Bending He₂H⁴⁺

In shape I: Nuclei 1–3, of charges 2, 2, 1, are fixed in the xy plane with R₁₂ = 1.8, R₂₃ = 1.8 and an angle of 60° at 2, which the x axis bisects. The angle opens to 90° in II, 120° in III, 150° in IV and 170° in V. An electron in ℝ³ has H = −½Δ − Σ Zᵢ/rᵢ in atomic units, Zᵢ being the 3 charges and rᵢ its distances to them. How do I, II, III, IV and V rank by the ground energy E, and by E + U with the nuclear repulsion U?

Bounds are rounded outwards (lower ones down, upper ones up). Differences and the percentage come from the printed bounds.

First, each one's point group, its repulsion, and the upper bound from an atomic orbital exp(−Zᵢrᵢ) on the best site:
I (C₂v): U = 8/1.8 is in [4.44444, 4.44445]. Site 1 feels the potential 3/1.8 ≈ 1.67, and gives E ≤ −3.66.
II (Cs): U = 6/1.8 + 2/√6.48 is in [4.11900, 4.11901]. Site 2 feels the potential 3/1.8 ≈ 1.67, and gives E ≤ −3.66.
III (Cs): U = 6/1.8 + 2/√9.72 is in [3.97483, 3.97484]. Site 2 is as in II.
IV (Cs): U = 6/1.8 + 2/3.477333 is in [3.90848, 3.90849]. Site 2 is as in II.
V (Cs): U = 6/1.8 + 2/3.586301 is in [3.89101, 3.89102]. Site 2 is as in II.

By Lieb's monotonicity theorem, E can't fall if none of the 3 distances shrinks.
E(I) ≤ E(II): going from one to the other stretches R₁₃ from 1.8 to 2.55.
E(II) ≤ E(III): going from one to the other stretches R₁₃ from 2.55 to 3.12.
E(III) ≤ E(IV): going from one to the other stretches R₁₃ from 3.12 to 3.48.
E(IV) ≤ E(V): going from one to the other stretches R₁₃ from 3.48 to 3.59.

Write E = −k²/2. Relative to −½Δ + k²/2, each k/rᵢ has the eigenvalue 1/n on the nth shell of Sturmians (hydrogen orbitals with exponent k) about its site. Raising these to 1/(N+1) past shell N can only strengthen the attraction, and dropping them only weaken it, so finite matrices enclose E (Birman–Schwinger). The table has these enclosures, and how many of the 10 pairs they order.
N | I | II | III | IV | V | by E | by E+U | time
2 | [−4.66, −2.99] | [−4.65, −2.86] | [−4.64, −2.81] | [−4.64, −2.79] | [−4.64, −2.78] | 0 | 0 | 40 ms
4 | [−4.07, −3.79] | [−3.99, −3.64] | [−3.96, −3.57] | [−3.94, −3.52] | [−3.94, −3.51] | 0 | 0 | 50 ms
6 | [−3.99, −3.88] | [−3.90, −3.77] | [−3.86, −3.72] | [−3.84, −3.70] | [−3.84, −3.69] | 3 | 6 | 0.1 s
8 | [−3.967, −3.915] | [−3.869, −3.808] | [−3.828, −3.762] | [−3.809, −3.740] | [−3.804, −3.734] | 5 | 7 | 0.2 s
12 | [−3.954, −3.935] | [−3.854, −3.832] | [−3.812, −3.787] | [−3.792, −3.766] | [−3.787, −3.761] | 7 | 9 | 2.2 s

N = 12 leaves open IV/V in E + U. The ground state is invariant under its point group, and the same shells give a floor ρ under the second invariant level. So an invariant Gaussian trial function with variance σ² has Temple's E ≥ ⟨H⟩ − σ²/(ρ − ⟨H⟩).
IV: 246 functions (2.6 s) give E ≤ ⟨H⟩ ≤ −3.781868 and σ² ≤ 0.000268; with ρ = −3.24, E(IV) ≥ −3.781868 − 0.000268/0.541868 ≥ −3.78237.
V: 246 functions (2.4 s) give E ≤ ⟨H⟩ ≤ −3.776411 and σ² ≤ 0.000315; with ρ = −3.23, E(V) ≥ −3.776411 − 0.000315/0.546411 ≥ −3.77699.

With the best bounds above, the differences in E are II − I in [0.081, 0.122], III − II in [0.020, 0.067], IV − III in [0.004, 0.031] and V − IV in [0.0048, 0.0060]. So I < II < III < IV < V. The widest enclosure is 16% of the least difference between I and V, 0.15801. The differences in E + U are IV − V in [0.0115, 0.0127], III − IV in [0.036, 0.062], II − III in [0.077, 0.125] and I − II in [0.203, 0.245]. So V < IV < III < II < I.